Grand potential of free fermions on a two-dimensional net with coordination 4 and 6 at T = 1/2

The infinite net has sites A, B, C and D in each cell (r₁,r₂). The bonds are A–B, A–C, A–D, A–D(0,−1), B–C, B–D(1,0), B–D(1,−1), C–D, C–D(1,0) and their translates, where a bare letter means cell 0. Spinless fermions hop with the one-particle matrix h, whose elements are −1 on every bond, at zero chemical potential. With Boltzmann's constant 1, bound W = −T ln 2 − Ω, where Ω is the grand potential per site.

Bounds are rounded outwards (lower ones down, upper ones up), and the gaps between them come from the printed numbers.

Over h's eigenvalues ε, Ω = ⟨ε⟩/2 − T⟨ln 2cosh(ε/2T)⟩. So W is the mean of g(x) = (1/2) ln cosh(√x) over the spectrum of x = h². As a sum of T ln(1 + x/ν²) over Matsubara frequencies ν, g has derivatives of alternating sign. The absolute entries of h map the site weights (2, 2, 2, 3) to (10, 10, 10, 12), at most 5 times as much, so x ≤ 25.

Summing the squares in a row of hᵏ gives the diagonal of h²ᵏ.
At A and B, h²: 4×1² = 4; h⁴: 4² + 3×2² + 10×1² = 38; h⁶: 11² + 10² + 9² + 8² + 4² + 6×3² + 8×2² + 12×1² = 480; h⁸: 38² + 3×27² + 2×19² + 4×17² + 16² + 2×15² + 14² + 11² + 3×7² + 4×6² + 3×5² + 3×4² + 5×3² + 14×2² + 5×1² = 7052.
At C, h²: 4×1² = 4; h⁴: 4² + 2×2² + 12×1² = 36; h⁶: 2×10² + 2×8² + 6² + 4×3² + 10×2² + 14×1² = 454; h⁸: 36² + 2×27² + 2×22² + 2×17² + 6×16² + 2×14² + 2×8² + 6×6² + 2×5² + 6×4² + 4×3² + 10×2² + 6×1² = 6800.
At D, h²: 6×1² = 6; h⁴: 6² + 4×2² + 10×1² = 62; h⁶: 2×11² + 4×10² + 3×4² + 4×3² + 14×2² + 6×1² = 788; h⁸: 62² + 2×30² + 2×27² + 2×22² + 4×19² + 2×18² + 2×16² + 2×11² + 2×7² + 10×6² + 2×5² + 6×4² + 2×3² + 12×2² + 4×1² = 11590.

For k = 0, 1, …, the moments mₖ = ⟨xᵏ⟩ begin 1, 9/2, 87/2, 1101/2, 16247/2, 264149/2, 4565829/2, 82100181/2. The means of (25 − x)xᵏ begin 41/2, 69, 537, 5639, 71013, 1018948.

A Gauss, Radau or Lobatto rule replaces the spectrum by a few weighted nodes with the same moments up to order K, fixing none, one or both ends of x's range as nodes. The others are the roots of a polynomial that is orthogonal under the weight which vanishes at those ends. The rule integrates a Hermite interpolant of g, whose remainder has one sign, so rules with a node at 0 give lower bounds and the others upper bounds.
K = 1: Lobatto gives (41/50) g(0) + (9/50) g(25), so W ≥ 0.387.
   Gauss gives g(9/2), so W ≤ 0.722.
K = 2: Radau gives (31/58) g(0) + (27/58) g(29/3), so W ≥ 0.562.
   Radau gives 0.9476 g(138/41) + (93/1774) g(25) ≈ 0.553 + 0.113, so W ≤ 0.666.
K = 3: Lobatto gives (833/1790) g(0) + 0.5149 g(179/23) + (13/660) g(25) ≈ 0 + 0.541 + 0.042, so W ≥ 0.583.
   Gauss, from the roots of 31x² − 473x + 780, gives 0.7722 g(1.881) + 0.2278 g(13.38) ≈ 0.286 + 0.338, so W ≤ 0.624.
K = 4: Radau, from the roots of 195x² − 4203x + 16774, gives 0.37814 g(0) + 0.51151 g(5.289) + 0.11035 g(16.27) ≈ 0 + 0.413 + 0.184, so W ≥ 0.597.
   Radau, from the roots of 12495x² − 157093x + 201444, gives 0.6980 g(1.449) + 0.2927 g(11.12) + 0.009320 g(25) ≈ 0.2083 + 0.3868 + 0.0201, so W ≤ 0.616.
K = 5: Lobatto, from the roots of 50361x² − 935877x + 3167830, gives 0.3461 g(0) + 0.49480 g(4.4509) + 0.154604 g(14.1324) + 0.004511 g(25) ≈ 0 + 0.35407 + 0.23706 + 0.00971, so W ≥ 0.6008.
   Gauss, from the roots of 19029x³ − 510963x² + 3175124x − 2536632, gives 0.5827 g(0.9346) + 0.35305 g(7.9297) + 0.06426 g(17.99) ≈ 0.1191 + 0.3754 + 0.1140, so W ≤ 0.6085.

Gaps are relative to the last row's midpoint, W ≈ 0.606, and some odd K are skipped.
K | W ≥ | W ≤ | gap/W
6 | 0.6042 | 0.6074 | 0.53%
7 | 0.6049 | 0.6065 | 0.26%
8 | 0.60567 | 0.60630 | 0.10%
10 | 0.60592 | 0.60607 | 0.025%
12 | 0.605967 | 0.605998 | 0.0051%
14 | 0.6059746 | 0.6059813 | 0.0011%
16 | 0.6059765 | 0.6059781 | 0.00026%
18 | 0.60597713 | 0.60597747 | 5.6×10⁻⁵%
These rules and 20 exact moments took 0.2 s. The high-temperature series begins 9/8 − 29/16 + 367/60 − 39457/1440 ≈ −21.97, with growing terms. At K = 8, knowing only x ≤ 50 gives W ≤ 0.60639, and having no ceiling W ≤ 0.60648, which multiply the gap by 1.1 and 1.3.

Now reverse the hopping's sign on the B–D(1,−1) bonds.
At A and B, h²: 4×1² = 4; h⁴: 4² + 2×2² + 10×1² = 34; h⁶: 2×9² + 2×8² + 4² + 3² + 4×2² + 17×1² = 348.
At C, h²: 4×1² = 4; h⁴: 4² + 2×2² + 12×1² = 36; h⁶: 2×10² + 2×8² + 6² + 4×2² + 18×1² = 398.
At D, h²: 6×1² = 6; h⁴: 6² + 2×2² + 10×1² = 54; h⁶: 2×10² + 2×9² + 2×8² + 4² + 2×3² + 6×2² + 8×1² = 556.
The moments become 1, 9/2, 79/2, 825/2, 9415/2, 113849/2, …, first differing at m₂. With the same K for both models, it takes K = 5 to prove that this lowers Ω, by W ≥ 0.6092 against the old bound, W ≤ 0.6085.